Delsarte–Yudin and Cohn–Woo three-point bounds for 24 particles on the sphere S⁶ with the long-range repulsion −r^(3/2)

N = 24 classical particles lie on the unit sphere in ℝ⁷, and r is the chord between two. The energy E sums −r^(3/2) over all 276 pairs, and E₀ is its minimum.

Bounds are rounded outwards (lower ones down, upper ones up). The percentages that pairs and triples leave or close come from the printed bounds, and shares of the slack are rounded so that they add up.

With t = x·y = 1 − r²/2, a pair has f(t) = −(2 − 2t)^(3/4). The zonal polynomials of S⁶ are P₁ = t, P₂ = (7t² − 1)/6, P₃ = (3t³ − t)/2, P₄ = (33t⁴ − 18t² + 1)/16, … By the addition theorem, each structure factor S_k = 1 + (1/12) Σ_pairs P_k(t) is a sum of squares. For h = Σ c_k P_k,
E = 288 c₀ − 12 h(1) + Σ_pairs (f − h) + 12 Σ_(k≥1) c_k S_k,
so E₀ ≥ 288 c₀ − 12 h(1) if h ≤ f and c₁, c₂, … ≥ 0.

Where should h touch f? The uniform moments are ⟨t^j⟩ = 0, 1/7, 0, 1/21, … If S₁ to S_m vanished, a particle's 23 partners would have Σ t^j = 24⟨t^j⟩ − 1 = −1, 17/7, −1, 1/7, … up to j = m. Rule m, the Gauss or Radau quadrature for these sums, puts w partners at each root t of a polynomial. As f's derivatives are nonnegative, its Hermite interpolant there is an h ≤ f. Each has c_k ≥ 0, and proves E₀ ≥ 12 Σ w f. The last column is the rule's own 1 + Σ w P_(m+1)(t), which no real configuration can make negative. All entries are calculated from the unrounded t and w.
m | polynomial | t (w) | f(t) | lower bound | S_(m+1)
1 | 23t + 1 | −1/23 (23) | −1.736 | −479.24 | −2.8
2 | (t + 1)(77t − 5) | −1 (2.34), 0.065 (20.66) | −2.828, −1.599 | −475.919 | −2.0
3 | 56t² + 21t − 5 | −0.540 (6.8), 0.165 (16.2) | −2.325, −1.469 | −475.3070 | 0.93
At m = 4 the rule needs w = −4.7 at t = −1. Rule 3 has S₅ = 2.1, S₆ = 0.90, S₇ = 0.40, S₈ = 1.1, S₉ = 1.2, and nothing negative up to k = 16, so by duality those degrees add nothing.

For an explicit h of degree 3, round the nodes to −0.55, −0.55, 0.15, 0.15 (doubled where h is tangent). Calculated unrounded and shown to 6 decimals, f's divided differences are
order 0: −2.336261, −2.336261, −1.488801, −1.488801
order 1: 1.130449, 1.210656, 1.313648
order 2: 0.114582, 0.147131
order 3: 0.046498
h = −2.336261 + 1.130449(t + 0.55) + 0.114582(t + 0.55)² + 0.046498(t + 0.55)²(t − 0.15)
= −1.681962 + 1.262883t + 0.158756t² + 0.046498t³
= −1.659283 + 1.278382 P₁ + 0.136076 P₂ + 0.030999 P₃.
Here f − h = (t + 0.55)²(t − 0.15)² f⁽⁴⁾(ξ)/24 ≥ 0, h(1) = −0.213826 and E₀ ≥ −475.308.

Could real particles follow rule 3? Call its shells A, B. The polynomials ℓ_a = Σ ℓ_ak P_k that are 1 on shell a and 0 on the others are 0.2342 − 1.4174 P₁, 0.7658 + 1.4174 P₁. Sums of their products would be uniform averages, so a pair in shell c, at t, would carry 24 Σ ℓ_ak ℓ_bk P_k(t)/n_k − ℓ_a(1)δ_bc − ℓ_b(1)δ_ac triangles with the other sides a and b, where n_k = 1, 7 counts harmonics. The table uses the unrounded t and ℓ.
ab on c | Gram determinant | count
AA on A | −0.191 | −0.038
AB on A | 0.485 | 5.843
BB on A | 0.624 | 10.352
AA on B | 0.485 | 2.455
AB on B | 0.624 | 4.35
BB on B | 0.927 | 10.845
The count is negative for AA on A. About one particle, each of its B partners would see others at azimuthal cosines −0.584 (×4.35), 0.142 (×10.845), so (from the unrounded values) their structure factors on S⁵ would start 0, 0, 0.27, 1.13, 1.95, 0.71.

For three distinct particles x, y, z let u = x·y, v = x·z, p = y·z − uv and q = (1 − u²)(1 − v²). The zonal polynomials of the azimuths about x become Q₀ = 1, Q₁ = p, Q₂ = (6p² − q)/5, Q₃ = (8p³ − 3pq)/5, Q₄ = (80p⁴ − 48p²q + 3q²)/35, Q₅ = (24p⁵ − 20p³q + 3pq²)/7, … Averaged over triples, M_k[i, j] = 22⟨u^i v^j Q_k⟩ + ⟨u^(i+j) (1 − u²)^k⟩ is positive semidefinite, by the same addition theorem, and the Gram determinant requires q ≥ p². A semidefinite program adds this up to total degree D, and interval arithmetic verifies its bound.
D | moments | nearest shells t (w) with w > 0.06, uncertified | lower bound | seconds
6 | 22 | −0.54 (6.8), −0.1 (0.1), 0.17 (16.1) | −475.3061 | 0.2
8 | 40 | −0.55 (6.3), −0.36 (0.4), 0.14 (9.8), 0.2 (6.4) | −475.3031 | 0.3
10 | 66 | −0.57 (3.5), −0.51 (3.2), 0.04 (1.7), 0.18 (14.6) | −475.3026 | 1.0
12 | 101 | −0.63 (1), −0.53 (5.6), −0.18 (0.5), 0.16 (14.2), 0.23 (1.7) | −475.3016 | 3.1
14 | 146 | −0.68 (0.2), −0.53 (6.5), −0.03 (0.6), 0.17 (15.5), 0.31 (0.1) | −475.3014 | 4.7
16 | 203 | −0.61 (1.4), −0.52 (5.3), −0.06 (0.5), 0.17 (15.7) | −475.3011 | 15
At D = 14 and 16 the partners aren't all resolved into sharp shells. Each t is a group's mean, and the rms spread about the means is 0.03 and 0.02.

The best of 1000 numerical descents has, numerically, the same distances around every particle. Its pairs lie at t = −0.706 (×12), −0.528 (×60), −0.147 (×24), 0.147 (×120), 0.235 (×60), where f = −2.511, −2.312, −1.864, −1.493, −1.376 (at the unrounded t). Its verified energy gives −475.3011 ≤ E₀ ≤ −475.2871. Random positions average −457.31, so the correlation energy (the amount that the upper bound saves) is 17.98. Pairs alone leave 0.11% of the correlation energy. Triples close 4.5% of that at D = 6, 19.6% at D = 8, 22.1% at D = 10, 27.1% at D = 12, 28.1% at D = 14 and 29.6% at D = 16, leaving 0.078%.

At D = 8 the gain over pairs (uncertified) falls to 76% without M₀, 23% without M₁ and 48% without M₂. It stays above 95% without any one of q ≥ p², M₃ and M₄. At D = 16, S₁ to S₅ are 0, 0.00014, 0.0014, 0.96, 2.0 in the relaxed optimum (where 0 means under 10⁻⁴) and 0, 0.00052, 0, 1.1, 1.9 in the trial. On the trial, the certificate's slack comes from penalized triangles (47%), M₂ (19%), M₃ (17%), M₄ (14%) and smaller terms (3%). No pair's slack can exceed the gap, so interval bounds on it show that a ground state has every r ≥ 0.16.